Pairing of 4 active protons in the orbits above ⁷⁸Ni: quasi-spin bounds

Above a frozen core, the model keeps four levels (f5/2, p3/2, p1/2, g9/2) at ε = 0, 1.1, 2.5, 4 MeV, with room for Ω = 3, 2, 1, 5 time-reversed pairs. All 4 protons are paired (seniority 0). With p_j pairs in level j, and S₊ = Σ S_j₊ creating a pair in any state,
H = 2.2 p₂ + 5 p₃ + 8 p₄ − G S₊S₋, G = 2 MeV.
Bound the lowest energy E in this sector.

Bounds are rounded outwards (lower ones down, upper ones up), and the terms that go into them to the safe side. Gaps come from the printed numbers, unless stated otherwise.

The levels are quasi-spins 3/2, 1, 1/2, 5/2, with S_j₊S_j₋ = p_j(Ω_j − p_j + 1). The Fermi sea p = (2, 0, 0, 0) gives E ≤ 0 − 2·(2·2) = −8. The total quasi-spin is ≤ 11/2, so its Casimir gives S₊S₋ ≤ 2·10 = 20 and E ≥ 0 − 2·20 = −40. The state φ that attains 20 fills each level to 2/11, and has energy (2/11)·49.4 − 40 ≤ −31.01.

Cauchy–Schwarz. With weights w = 0.332, 0.197, 0.087, 0.384 of sum 1, S₊S₋ ≤ Σ S_j₊S_j₋/w_j, so H ≥ Σ f_j(p_j) with convex f_j:
f₁ = −(2/0.332) p(4 − p), increments −18.07, −6.02, 6.02
f₂ = 2.2 p − (2/0.197) p(3 − p), increments −18.10, 2.20
f₃ = 5 p − (2/0.087) p(2 − p), increments −17.99
f₄ = 8 p − (2/0.384) p(6 − p), increments −18.04, −7.63, 2.79, 13.21, 23.63
The 2 smallest increments end at −18.07 (next: −18.04) and give p = (1, 1, 0, 0), so E ≥ −18.073 − 18.105 + 0 + 0 ≥ −36.18.

Schur complement. The state φ draws 2 of 11 places without replacement, so its energy variance is (2·9/10)·[354.68/11 − (49.4/11)²] ≤ 21.736. Orthogonal to φ the quasi-spin is ≤ 9/2, so S₊S₋ ≤ 1·9 and H ≥ 0 − 2·9 = −18. With φ's energy rounded down, the lower root of (−31.019 − E)(−18 − E) = 21.736 gives E ≥ −32.52.

Two-level pieces. Write H as a sum of three pieces, each with one step of the spectrum and a share of G, so that E is at least the sum of their minima. With q pairs above level k, a piece is tridiagonal in q, for two quasi-spins that Perron–Frobenius makes maximal.
k | piece | quasi-spins | q | lowest ≥
1 | 2.2 q − 0.56 S₊S₋ | 3/2, 4 | 0 to 2 | −8.315
2 | 2.8 q − 0.72 S₊S₋ | 5/2, 3 | 0 to 2 | −11.791
3 | 3 q − 0.72 S₊S₋ | 3, 5/2 | 0 to 2 | −12.157
Piece 1 has diagonal (−2.24, −3.96, −3.44) and off-diagonal −0.56·(√32, √42). Shifted by 8.315, its pivots are 6.08, 2.70, 0.0024 > 0.
Piece 2 has diagonal (−5.76, −5.12, −1.6) and off-diagonal −0.72·(√48, √50). Shifted by 11.791, its pivots are 6.03, 2.55, 0.0068 > 0.
Piece 3 has diagonal (−7.2, −4.92, 0.24) and off-diagonal −0.72·(√50, √48). Shifted by 12.157, its pivots are 4.96, 2.01, 0.0052 > 0.
Summing all three, E ≥ −32.263.

Barta. No off-diagonal element of H is positive, so E is at least the least local energy Hψ/ψ of any ψ > 0. With the amplitude Π x_j^p_j on each placement of the 2 pairs, Hψ/ψ = Σ 2ε_j p_j − G[2 + (Σ p_j/x_j)(Σ (Ω_j − p_j) x_j)]. For x = 1, 0.891, 0.782, 0.693, the five lowest of the 9 fillings p and the highest are
(0, 2, 0, 0): 4.4 − 2·(2 + 2.24467·7.247) ≥ −32.135
(0, 1, 1, 0): 7.2 − 2·(2 + 2.40111·7.356) ≥ −32.126
(0, 0, 1, 1): 13 − 2·(2 + 2.72178·7.554) ≥ −32.121
(2, 0, 0, 0): 0 − 2·(2 + 2·7.029) ≥ −32.116
(0, 0, 0, 2): 16 − 2·(2 + 2.88601·7.643) ≥ −32.116
(1, 0, 0, 1): 8 − 2·(2 + 2.44301·7.336) ≥ −31.844
So E ≥ −32.135.

The projected BCS state (S₁₊ + 0.89 S₂₊ + 0.79 S₃₊ + 0.69 S₄₊)²|0⟩/2! has a squared norm of about 25.9, the t² coefficient of (1 + t)³ (1 + 0.7921 t)² (1 + 0.6241 t) (1 + 0.4761 t)⁵. It has ⟨p⟩ ≈ 0.763, 0.416, 0.168, 0.654 and, from unrounded values, Σ 2ε_j⟨p_j⟩ ≤ 6.98198 and ⟨S₊S₋⟩ ≥ 19.498282, so E ≤ 6.98198 − 2·19.498282 ≤ −32.0145. Barta's least and greatest local energies Hψ/ψ for a converged ψ > 0 (9 components, 10 ms) give −32.0152 ≤ E ≤ −32.0151, with ⟨p⟩ ≈ 0.761, 0.418, 0.165, 0.656. That upper bound is a gain of 24.0151 MeV on the sea, of which this projected state misses 0.0025%.

The column G = 2 gives the gap from each lower bound above to −32.0151, as a share of that gain. The other two use their own gains, and retuned, unrounded bounds.
method | G = 0.5 | G = 2 | G = 8 | time
Casimir | 205% | 33% | 7.3% | <1 ms
Cauchy–Schwarz | 28% | 17% | 13% | 40 ms
Schur | 119% | 2.1% | 0.022% | <1 ms
two-level pieces | 25% | 1.0% | 0.050% | 20 ms
Barta | 8.6% | 0.50% | 0.022% | 20 ms